Building a superpotential for a rounded cone in two dimensions, one function at a time

In the continuum in two dimensions, H = −∇² + V(r) (ħ = 1, mass ½), with V(r) = 25√(1 + r²). Bound the lowest level E with m = 0 and with |m| = 2 by factorizing H. Errors are relative to the kinetic energy.

Bounds are rounded outwards (lower ones down, upper ones up). Errors come from the printed numbers, unless stated otherwise; those marked "under" are worst cases, rounded up.

For m = 0 and any φ(r), let A = d/dr − 1/(2r) + φ. On reduced radial functions H = A†A + L, where L = V + φ′ + φ/r − φ², so E ≥ inf L (Barta), as A†A ≥ 0. If the solution of Au = 0 has a finite norm and energy, it gives the upper bound ⟨L⟩. Maximizing inf L is a convex problem. Of 32 candidate terms, each step adds the one that does best and can be rounded and proved in interval arithmetic, with near ties going to the shorter formula. A few of the others, picked by rank, are compared with it, using unrounded and uncertified optima. The tables give each step's bounds, L at a few radii, and the time to round and prove the lower bound. Errors are measured from the middle of the node count's interval.

1. Alone, r/√(4 + r²) leaves an error of 1.7%. Using r/(4 + r²) instead would make it 5.0 times as large, and using r e^(−0.25r²) instead would make it 5.6 times as large. With φ = 6.64r/√(4 + r²), L = 25√(1 + r²) + 13.28/√(4 + r²) − 44.0896r²/(4 + r²) − 6.64r²/(4 + r²)^(3/2) ≥ 31.609, tightest at r ≈ 0.53. Here u = √r exp(−6.64√(4 + r²)).
2. Adding r e^(−0.25r²) removes 83% of the error. That gain would be 87% as large with r/(4 + r²), under 1% with e^(−2r) and under 1% with a constant. With φ = 8.1r/√(4 + r²) − 0.7227r e^(−0.25r²), L = 25√(1 + r²) + 16.2/√(4 + r²) − 65.61r²/(4 + r²) − 8.1r²/(4 + r²)^(3/2) − 1.4454e^(−0.25r²) + 0.36135r²e^(−0.25r²) + 11.70774r²e^(−0.25r²)/√(4 + r²) − 0.52229529r²e^(−0.5r²) ≥ 31.6546, tightest at r ≈ 0 and 0.81. Here u = √r exp(−8.1√(4 + r²) − 1.4454e^(−0.25r²)).
3. Adding r e^(−4r²) removes 79% of the error. That gain would be 98% as large with r/√(0.25 + r²), 40% with a constant and under 1% with 1/r. With φ = 8.36r/√(4 + r²) − 0.8613r e^(−0.25r²) + 0.014r e^(−4r²), φ′ = 33.44/(4 + r²)^(3/2) + 0.43065(r² − 2)e^(−0.25r²) + 0.014(1 − 8r²)e^(−4r²) and L ≥ 31.6622, tightest at r ≈ 0.37 and 0.91.
4. Adding r/(4 + r²) removes 91% of the error. That gain would be 16% as large with r/√(0.04 + r²). With φ = 8.07r/√(4 + r²) − 1.398r e^(−0.25r²) + 0.006r e^(−4r²) + 2.75674r/(4 + r²), φ′ = 32.28/(4 + r²)^(3/2) + 0.699(r² − 2)e^(−0.25r²) + 0.006(1 − 8r²)e^(−4r²) − 2.75674(2 + r)(r − 2)/(4 + r²)² and L ≥ 31.66402, tightest at r ≈ 0.33 and 0.83.
5. Adding r/(0.25 + r²) removes 50% of the error. That gain would be 98% as large with r/√(0.25 + r²). With φ = 8.076r/√(4 + r²) − 1.389r e^(−0.25r²) + 0.008r e^(−4r²) + 2.71136r/(4 + r²) − 0.000696r/(0.25 + r²), φ′ = 32.304/(4 + r²)^(3/2) + 0.6945(r² − 2)e^(−0.25r²) + 0.008(1 − 8r²)e^(−4r²) − 2.71136(2 + r)(r − 2)/(4 + r²)² + 0.002784(1 + 2r)(2r − 1)/(1 + 4r²)² and L ≥ 31.664107, tightest at r ≈ 0, 0.42 and 0.87.

A validated node count gives 31.66419543 < E < 31.66419544, with a kinetic energy near 3.16.
step | lower | error | upper | error | L(0.04) | L(0.22) | L(0.46) | L(0.77) | L(1) | time
1 | 31.609 | 1.7% | 31.6666 | 0.076% | 31.640 | 31.631 | 31.612 | 31.658 | 31.883 | 30 ms
2 | 31.6546 | 0.30% | 31.664242 | 0.0015% | 31.6548 | 31.6596 | 31.6645 | 31.6551 | 31.6704 | 60 ms
3 | 31.6622 | 0.063% | 31.6642024 | 0.00022% | 31.6653 | 31.6633 | 31.6627 | 31.6633 | 31.6636 | 0.1 s
4 | 31.66402 | 0.0056% | 31.664195453 | under 8×10⁻⁷% | 31.66436 | 31.66411 | 31.66413 | 31.66406 | 31.66453 | 0.2 s
5 | 31.664107 | 0.0028% | 31.664195450 | under 7×10⁻⁷% | 31.664121 | 31.664211 | 31.664114 | 31.664159 | 31.664313 | 0.3 s

Refitting without one term multiplies the final unrounded error by 1000 (r/√(4 + r²)), 44 (r e^(−0.25r²)), 6.1 (r e^(−4r²)), 17 (r/(4 + r²)) and 1.9 (r/(0.25 + r²)). At step 3 the dual optimum (uncertified), the lowest-energy distribution that these terms can't rule out, puts probabilities 0.726 and 0.274 at r ≈ 0.350 and 0.911. Its ⟨r⟩ ≈ 0.504 and ⟨V⟩ ≈ 28.5 compare with the true 0.497 and 28.5.

For |m| = 2, L = V + φ′ + 5φ/r − φ².

1. Alone, r/√(4 + r²) leaves an error of 2.7%. Using r/(4 + r²) instead would make it 3.5 times as large, and using r e^(−0.25r²) instead would make it 4.7 times as large. With φ = 6.5r/√(4 + r²), L = 25√(1 + r²) + 39/√(4 + r²) − 42.25r²/(4 + r²) − 6.5r²/(4 + r²)^(3/2) ≥ 43.76, tightest at r ≈ 1.0. Here u = r^(5/2) exp(−6.5√(4 + r²)).
2. Adding r e^(−0.25r²) removes 90% of the error. That gain would be 81% as large with r/(4 + r²). With φ = 8.16r/√(4 + r²) − 0.918r e^(−0.25r²), L = 25√(1 + r²) + 48.96/√(4 + r²) − 66.5856r²/(4 + r²) − 8.16r²/(4 + r²)^(3/2) − 5.508e^(−0.25r²) + 0.459r²e^(−0.25r²) + 14.98176r²e^(−0.25r²)/√(4 + r²) − 0.842724r²e^(−0.5r²) ≥ 43.971, tightest at r ≈ 0 and 1.2. Here u = r^(5/2) exp(−8.16√(4 + r²) − 1.836e^(−0.25r²)).
3. Adding r/√(1 + r²) removes 96% of the error. That gain would be 99% as large with r/(1 + r²). With φ = 8.275r/√(4 + r²) − 1.111r e^(−0.25r²) + 0.13924r/√(1 + r²), φ′ = 33.1/(4 + r²)^(3/2) + 0.5555(r² − 2)e^(−0.25r²) + 0.13924/(1 + r²)^(3/2) and L ≥ 43.99394, tightest at r ≈ 0.84 and 1.5.

A validated node count gives 43.99482589 < E < 43.99482590, with a kinetic energy near 8.65.
step | lower | error | upper | error | L(0.3) | L(0.67) | L(0.96) | L(1.3) | L(2) | time
1 | 43.76 | 2.7% | 44.008 | 0.15% | 44.38 | 44.01 | 43.77 | 43.99 | 47.42 | 20 ms
2 | 43.971 | 0.28% | 43.99494 | 0.0013% | 43.990 | 44.004 | 43.982 | 43.979 | 44.464 | 80 ms
3 | 43.99394 | 0.010% | 43.9948293 | 0.000039% | 43.99477 | 43.99425 | 43.99411 | 43.99455 | 44.0724 | 0.5 s

These factorizations alone put the excitation energy between 12.32974 and 12.33073.